An image state outside a metal in a pressing field

The image charge is 1, and its plane lies β = 3 behind the wall, so v = 0.25/(z + 3). In atomic units H = −½ d²/dz² + V on the continuum z > 0, with a hard wall at 0 and V = −v + 0.0001z. Enclose E, the second level.

Bounds are rounded outwards (lower ones down, upper ones up), and coefficients so as to lower each tangent and raise the parabola. Gaps and percentages come from the printed numbers.

Near 0, v ≈ 1/12 − (1/36)z, and far out v ≈ 0.25/z − 0.75/z². Since V ≥ −0.25/z, the Coulomb level with one node, n = 2, gives E ≥ −0.25²/(2·2²) = −1/128. V is convex in 1/z, so it lies above its tangent at z = 18, 0.00189 − 0.2161/z. Hence E ≥ 0.00189 − 0.2161²/(2·2²) ≥ −0.00395. V is concave in z², so it lies below the parabola −0.00729 + 0.000003463z² that touches at z = 37. Its frequency is ω = √0.000006926, so E ≤ −0.00729 + 3.5ω ≤ 0.001922.

Some values, each from the unrounded v:
z | z·v | V | tangent | parabola
0.9 | 0.0577 | −0.0640 | −0.238 | −0.00729
3 | 0.125 | −0.0414 | −0.0701 | −0.00726
7 | 0.175 | −0.0243 | −0.0290 | −0.00712
10 | 0.192 | −0.0182 | −0.0197 | −0.00694
20 | 0.217 | −0.00887 | −0.00892 | −0.00590
30 | 0.227 | −0.00458 | −0.00531 | −0.00417
40 | 0.233 | −0.00181 | −0.00351 | −0.00175
70 | 0.240 | 0.00358 | −0.00120 | 0.00968
100 | 0.243 | 0.00757 | −2.71e-4 | 0.0273

Temple's E ≥ ⟨H⟩ − variance/(ρ − ⟨H⟩) needs a floor ρ under all but two levels. The tangent at z = 30, with n = 3, gives 0.005311 − 0.2967²/(2·3²) ≥ 0.00042. Counting nodes in a staircase below V gives ρ = 0.00301.

Lehmann's and Ritz's bounds from z (1 + αz)exp(−αz), with a geometric sequence of α chosen afresh in each row. The moments (uncertified) are Ritz's, and the variance is that of the mixture with the highest Temple bound. Gaps are relative to the last ⟨v⟩.
functions | first α | ratio | ⟨z⟩ | ⟨v⟩ | variance | lower | upper | gap/⟨v⟩ | seconds, given the α
2 | 0.12 | 1.2 | 29.7 | 0.0101 | 2.7e-7 | −0.001530 | −0.001468 | 0.0062 | 0.02
3 | 0.12 | 1.2 | 30.2 | 0.00988 | 2.0e-7 | −0.001518 | −0.001472 | 0.0046 | 0.02
4 | 0.1 | 1.2 | 29.5 | 0.00997 | 8.6e-7 | −0.001509 | −0.001484 | 0.0025 | 0.02
6 | 0.1 | 1.2 | 29.6 | 0.00995 | 6.7e-9 | −0.00148810 | −0.00148725 | 8.5e-5 | 0.02
9 | 0.09 | 1.2 | 29.6 | 0.00995 | 9.9e-11 | −0.001487411 | −0.001487389 | 2.2e-6 | 0.02
13 | 0.08 | 1.2 | 29.6 | 0.00995 | 1.3e-12 | −0.00148739074 | −0.00148739047 | 2.7e-8 | 0.05

So −0.00148739074 ≤ E ≤ −0.00148739047. Half of the variance comes from z < 14 with two functions, and from z < 67 with 13. Relative to ⟨v⟩, the earlier lower bounds fall short of the best upper one by 64% (Coulomb) and 25% (tangent).

Varying β:
β | tangent | parabola | lower | upper
1.05 | −0.00527 | 0.00157 | −0.0032315 | −0.0032314
2.1 | −0.00449 | 0.00177 | −0.0021395 | −0.0021390
3 | −0.00395 | 0.001922 | −0.0014874 | −0.0014873
4.2 | −0.00336 | 0.002107 | −0.0008273 | −0.0008272
8.4 | −0.001897 | 0.002654 | 0.0006253 | 0.0006255